A moment bootstrap for the attractive Hubbard model on the chain of face-sharing octahedra at n = 1/2

Spin-½ electrons move on an infinite one-dimensional lattice with sites A, B and C in each cell. Each cell's bonds, with the far end's cell offset in brackets, are of two types:
  α (in triangles): A–B, A–C, B–C
  β (between triangles): A–B(1), A–C(1), B–A(1), B–C(1), C–A(1), C–B(1)
Each site has six bonds.

  H = −Σ_bonds t T_ij + Σ_sites U d_i,

with T_ij = Σ_σ (c†_iσ c_jσ + h.c.), n_i = n_i↑ + n_i↓ and d_i = n_i↑ n_i↓. Here t = 1 and U = −4. There are n = 1/2 electrons per site, or 3/2 per cell, and e is the ground-state energy per site. Which families of operators raise the lower bound on e most?

Bounds on e are rounded outwards (lower ones down, upper ones up). Gaps and percentages come from the rounded bounds.

For any operators O_a, the matrix ⟨O_a† O_b⟩ is positive semidefinite. The expectation values (moments) of a ground state averaged over the symmetries of H obey this. So the least energy of all symmetric moments that do, and that have the given density, is a lower bound, which a sum of squares certifies. Sites are named by position, so B1 is site B of cell 1. The equation of motion
  [c↑(A1), H] = −[c↑(B0) + c↑(C0) + c↑(B1) + c↑(C1) + c↑(B2) + c↑(C2)] − 4 n↓(A1) c↑(A1)
suggests which O to try.

Positive density matrices on single bonds, kept throughout, give e ≥ −3.5414. At that optimum the amplitudes g = ⟨c†_i↑ c_j↑⟩ around a site have Σg² = 6 × 0.2466² ≈ 0.365, above Pauli's limit ⟨n↑⟩(1 − ⟨n↑⟩) = 0.250 × 0.750 ≈ 0.188. Operators are taken from windows: those of radius 0 to 2, counted in bonds, around the sites A0 B0 C0 A1 B1 hold 5, 12 and 18 sites. Taking as O every c_i and c†_i in the largest window gives −2.6420. That optimum has Σg² = 6 × 0.1445² ≈ 0.125. The site is empty, spin up, spin down or doubly occupied with probabilities 0.727, 0.023, 0.023 and 0.227, for which Cauchy–Schwarz allows 0.023(√0.727 + √0.227)² ≈ 0.041, so no state has these moments. Adding b_iσ = (2n_i,−σ − 1)c_iσ gives −2.2115. With windows of radius 0, 1 and 2 this bound is −2.9127, −2.2599 and −2.2115.

Upper bounds come from trial states. Uncorrelated sites, filled at random so as to minimize just the on-site terms, have energy −1. A BCS state (on-site pair amplitudes up to 0.23) gives e ≤ −2.0362. Matrix-product states of bond dimension 16, 40 and 100 give e ≤ −2.0026, −2.0480 and −2.0713. A gap is the distance from a lower bound to −2.0713, relative to the energy −1 + 2.0713 = 1.0713 gained over the uncorrelated sites.

Each round now tries every remaining family and keeps the best. One-site operators fill the window of radius 1, and the others that of radius 0, which has 8 bonds. Here a pair i, j is a bond; a triple i, j, k is any three connected sites; l is two bonds from i; ñ_i = n_i − 1; S is the spin. Adjoints and all spin components are included. The 3-site ρ is the density matrix of the sites A0 B0 C0, A0 B0 C1, A0 B0 A1, A0 B1 A2 and A0 B1 C2. A ground state also has ⟨[H, O]⟩ = 0, which is tried for number-conserving O of low degree whose equation needs no new moments. Each entry is the rise of the rounded lower bound, in percent of the distance 0.1402 from −2.2115 to the upper bound, and 0 stands for anything under 0.05.
family | new moments at first | round 1 | round 2 | round 3 | round 4 | round 5 | round 6
{n_i, n_i², S_i, c†_i c_j} | 71 | 0 | 0 | 0.8 | 1.2 | 0.1 | 0
{c_i c_i, c_i c_j} | 33 | 0 | 0 | 2.1 | 3.2 | 0 | 0
ñ_i c_j | 71 | 4.9 | 4.2 | 8.2 | 9.6 | kept | kept
S_i c_j | 81 | 5.3 | kept | kept | kept | kept | kept
c†_i c_j c_j | 77 | 4.6 | 4.6 | 8.2 | kept | kept | kept
S_i b_j | 81 | 1.6 | 2.0 | 2.6 | 1.3 | 0.3 | 0.2
ñ_i b_j | 71 | 0.5 | 0.4 | 2.9 | 4.5 | 0.4 | 0.4
c†_i c_j c_k | 464 | 2.7 | 7.3 | kept | kept | kept | kept
ñ_i ñ_j c_k | 312 | 0 | 0 | 3.6 | 3.9 | 0.4 | 0.4
c†_i c_l | 7 | 0 | 0 | 0 | 0 | 0 | 0
c_i c_l | 4 | 0 | 0 | 0 | 0 | 0 | 0
3-site ρ | 229 | 4.1 | 4.5 | 5.6 | 5.6 | 0.2 | 0.4
⟨[H, O]⟩ = 0 | 0 | no equations | no equations | 1.4 | 1.3 | 2.6 | kept
Once S_i c_j is in, the gain from c†_i c_j c_k grows from 2.7% to 7.3%. Most of what 3-site ρ offered in round 4 is also supplied by ñ_i c_j. Most of what ñ_i b_j offered in round 4 is also supplied by ñ_i c_j.

In the ladder each row adds to those above it. The last columns are some uncertified means at one optimum. Sums and limits use their unrounded values.
added | moments | largest matrix | seconds for this solve alone | lower bound | gap | d_i | T_ij on α | T_ij on β | S_i·S_j on α | S_i·S_j on β | Σg² | its Cauchy–Schwarz limit
bonds only | 18 | 4 | <0.1 | −3.5414 | 137% | 0.146 | 0.986 | 0.986 | −0.157 | −0.157 | 0.365 | 0.147
c_i | 27 | 18 | <0.1 | −2.6420 | 53% | 0.227 | 0.578 | 0.578 | −0.034 | −0.034 | 0.125 | 0.041
b_i | 45 | 36 | <0.1 | −2.2115 | 13% | 0.147 | 0.593 | 0.516 | −0.023 | −0.027 | 0.110 | 0.146
S_i c_j | 126 | 52 | <0.1 | −2.2041 | 12% | 0.146 | 0.598 | 0.510 | −0.025 | −0.019 | 0.110 | 0.146
c†_i c_j c_k | 571 | 112 | 2 | −2.1938 | 11% | 0.144 | 0.597 | 0.510 | −0.026 | −0.021 | 0.110 | 0.148
c†_i c_j c_j | 609 | 128 | 2 | −2.1823 | 10% | 0.141 | 0.595 | 0.511 | −0.026 | −0.023 | 0.110 | 0.151
ñ_i c_j | 647 | 144 | 3 | −2.1689 | 9.1% | 0.137 | 0.592 | 0.514 | −0.027 | −0.024 | 0.110 | 0.154
⟨[H, O]⟩ = 0 | 647 | 144 | 4 | −2.1653 | 8.8% | 0.134 | 0.598 | 0.515 | −0.028 | −0.024 | 0.111 | 0.157
ñ_i ñ_j c_k | 1168 | 174 | 11 | −2.1647 | 8.7% | 0.134 | 0.600 | 0.514 | −0.028 | −0.024 | 0.111 | 0.157
all the others at once | 1530 | 206 | 16 | −2.1618 | 8.4% | 0.133 | 0.602 | 0.514 | −0.028 | −0.024 | 0.111 | 0.158
A spin with six neighbours has Σ_j S_i·S_j ≥ −2. In the row 'c_i', a site holds a spin with probability 0.046, which allows −0.092, yet the sum is −0.207. The later rows respect this to 0.01.

From the bound −2.1647 after round 6, leaving out c_i costs 0.3646; b_i costs 0.1005; c†_i c_j c_j costs 0.0164; c†_i c_j c_k costs 0.0154; S_i c_j costs 0.0145; ñ_i c_j costs 0.0112; ⟨[H, O]⟩ = 0 costs 0.0036; ñ_i ñ_j c_k costs 0.0006.

The gap 0.0905 of the best bound splits among the terms of H by the difference of their uncertified means:
term | coefficient per site | mean in the bound | in the best trial state | part of the gap
d_i | −4 | 0.133 | 0.130 | 0.012
T_ij on α bonds | −1 | 0.602 | 0.633 | −0.031
T_ij on β bonds | −2 | 0.514 | 0.459 | 0.110

Result: −2.1618 ≤ e ≤ −2.0713, a gap of 8.4%. The best mean-field energy found, −2.0362, is too high by 0.0351 to 0.1256.